A one-dimensional cluster ABCD with contact forces

The real line holds one particle A of mass 1, one particle B of mass 3, one particle C of mass 1 and one particle D of mass 5. H = Σpᵢ²/2mᵢ + Σgᵢⱼδ(xᵢ − xⱼ) over six pairs (ħ = 1), where g(AB) = −2, g(AC) = −2, g(AD) = 0, g(BC) = −1, g(BD) = −2 and g(CD) = −2. Is ABCD stable, and where is the bottom E of its spectrum?

Decimal bounds, including those on the margin of stability, are rounded outwards (lower ones down, upper ones up). Percentages come from the printed bounds.

A pair of reduced mass μ has the cusp exp(−κ|x|), with κ = −μg: κ(AB) = 2 × 3/4 = 3/2, κ(AC) = 2 × 1/2 = 1, κ(AD) = 0 × 5/6 = 0, κ(BC) = 1 × 3/4 = 3/4, κ(BD) = 2 × 15/8 = 15/4 and κ(CD) = 2 × 5/6 = 5/3. So AB is bound at −½ × 3/2 × 2 = −3/2, AC is bound at −½ × 1 × 2 = −1, BC is bound at −½ × 3/4 × 1 = −3/8, BD is bound at −½ × 15/4 × 2 = −15/4 and CD is bound at −½ × 5/3 × 2 = −5/3.

Hall–Post: the internal kinetic energy is the sum of the pairs' relative ones with weights (mᵢ + mⱼ)/10, and each weight divides that pair's energy. That gives E ≥ −(3/2)/(2/5) − 1/(1/5) − (3/8)/(2/5) − (15/4)/(4/5) − (5/3)/(3/5) = −1235/72 ≥ −17.1528.

Barta: E is at least the least Hψ/ψ of any positive ψ. The product ψ of the six cusps cancels every δ, and decays in each gap at the rate a = Σκ of the pairs spanning it. With vᵢ = −∂ᵢ ln ψ/mᵢ, the twelve orderings up to reflection have
ordering | a | v | Hψ/ψ = −Σ½mv² | probability, rounded to sum to 1
ABCD | 5/2, 11/2, 65/12 | −5/2, −1, 1/12, 13/12 | −121/16 | 0.0924
ABDC | 5/2, 11/2, 41/12 | −5/2, −1, 5/12, 41/12 | −523/48 | 0.1466
ACBD | 5/2, 47/12, 65/12 | −5/2, −17/12, −1/2, 13/12 | −119/16 | 0.1298
ACDB | 5/2, 47/12, 6 | −5/2, −17/12, −5/12, 2 | −169/16 | 0.1172
ADBC | 5/2, 95/12, 41/12 | −5/2, −13/12, 3/2, 41/12 | −733/48 | 0.1018
ADCB | 5/2, 95/12, 6 | −5/2, −13/12, 23/12, 2 | −667/48 | 0.0580
BACD | 6, 11/2, 65/12 | −2, 1/2, 1/12, 13/12 | −145/16 | 0.0385
BADC | 6, 11/2, 41/12 | −2, 1/2, 5/12, 41/12 | −595/48 | 0.0611
BCAD | 6, 95/12, 65/12 | −2, −23/12, 5/2, 13/12 | −667/48 | 0.0268
BDAC | 6, 47/12, 41/12 | −2, 5/12, 1/2, 41/12 | −595/48 | 0.0858
CABD | 41/12, 47/12, 65/12 | −41/12, −1/2, −1/2, 13/12 | −445/48 | 0.0950
CBAD | 41/12, 95/12, 65/12 | −41/12, −3/2, 5/2, 13/12 | −733/48 | 0.0470
The least value, in ADBC and CBAD, proves E ≥ −733/48 ≥ −15.2709. The probabilities go as 1/Πa, and averaging with their unrounded values gives E ≤ −11.0002.

The v need not be a gradient. Squaring ∂ᵢ + mᵢvᵢ proves E ≥ −max Σ½mv² whenever the separation speeds of two neighbours, before and after their exchange, add up to at least −2g: 4 for AB, 4 for AC, 0 for AD, 2 for BC, 4 for BD and 4 for CD. The optimum rounds to this, with v reversed and negated in mirror images.
ordering | v | Σ½mv²
ABCD | −3.13, −1.13, −0.17, 1.33 | 11.2505
ABDC | −2.67, −1.15, 0.6, 3.1 | 11.2532
ACBD | −3.22, −1.61, −0.57, 1.31 | 11.25785
ACDB | −2.92, −1.73, −0.22, 1.9 | 11.29565
ADBC | −2.08, −0.95, 1.3, 2.94 | 11.27625
ADCB | −2.2, −0.98, 1.51, 1.87 | 11.2064
BACD | −2.16, −0.16, 0.09, 1.31 | 11.3055
BADC | −1.93, 0.55, 0.41, 3.19 | 11.2469
BCAD | −1.86, −1.55, 2.2, 0.98 | 11.21165
BDAC | −1.88, 0.36, 0.5, 3.31 | 11.22865
CABD | −3.54, −1.15, −0.51, 1.25 | 11.22345
CBAD | −2.97, −1.28, 2.08, 0.95 | 11.2875
In ABDC, for instance, AB has 1.52 + 2.48 = 4 with BADC, BD has 1.75 + 2.25 = 4 with ADBC and DC has 2.5 + 1.5 = 4 with ABCD. Hence E ≥ −11.3055.

For an upper bound, let the rate in a gap depend freely on the two groups that it separates: a = 2.7 for A–BCD, 5.9 for B–ACD, 3.2 for C–ABD, 5.8 for D–ABC, 5.8 for AB–CD, 4.2 for AC–BD and 7.5 for AD–BC.
ordering | probability | v | Σ½mv² | contacts Σga
ABCD | 0.0812 | −2.7, −31/30, 0, 1.16 | 8.611 | −5.4 − 5.8 − 11.6 = −22.8
ABDC | 0.1472 | −2.7, −31/30, 0.52, 3.2 | 11.04 | −5.4 − 11.6 − 6.4 = −23.4
ACBD | 0.1121 | −2.7, −1.5, −8/15, 1.16 | 8.561 | −5.4 − 4.2 − 11.6 = −21.2
ACDB | 0.1102 | −2.7, −1.5, −0.34, 59/30 | 10.86 | −5.4 − 8.4 − 11.8 = −25.6
ADBC | 0.1138 | −2.7, −0.96, 43/30, 3.2 | 14.15 | −15 − 3.2 = −18.2
ADCB | 0.0617 | −2.7, −0.96, 1.6, 59/30 | 13.03 | −15 − 5.9 = −20.9
BACD | 0.0372 | −59/30, 0.1, 0, 1.16 | 9.171 | −11.8 − 11.6 − 11.6 = −35
BADC | 0.0673 | −59/30, 0.1, 0.52, 3.2 | 11.60 | −11.8 − 6.4 = −18.2
BCAD | 0.0287 | −59/30, −1.6, 1.7, 1.16 | 11.89 | −5.9 − 15 = −20.9
BDAC | 0.0930 | −59/30, 0.34, 1, 3.2 | 11.71 | −11.8 − 6.4 = −18.2
CABD | 0.0946 | −3.2, −1, −8/15, 1.16 | 9.411 | −6.4 − 8.4 − 11.6 = −26.4
CBAD | 0.0530 | −3.2, −43/30, 1.7, 1.16 | 13.01 | −3.2 − 15 = −18.2
The unrounded entries give E ≤ −11.1069, and sums of 3, 8 and 24 such functions give −11.1368, −11.1608 and −11.1682 (0.80 s).

Against E ≤ −11.1682, relative gaps are 54% for Hall–Post, 37% for Barta and 0.78% for the unrounded v, whose bound is −11.2550 (20 ms). Uncertified, the optimum's multipliers (and the trial state) give probability 0.150 (0.150) to ABDC, 0.134 (0.124) to ADBC and 0.108 (0.112) to ACDB, the trial state's three likeliest orderings, while ⟨δ⟩ is 2.04 (2.02) for AB, 1.68 (1.65) for AC, 1.59 (1.67) for AD, 2.05 (2.04) for BC, 4.13 (4.13) for BD and 2.37 (2.35) for CD.

The same bound on the fragments gives thresholds of at least −6.9609 for A + BCD, at least −5.4346 for C + ABD, −19/4 for AC + BD, at least −3.7558 for D + ABC, −19/6 for AB + CD, at least −3.0057 for B + ACD and −3/8 for AD + BC. So ABCD is stable, by at least 4.2073, or about 38% of |E|.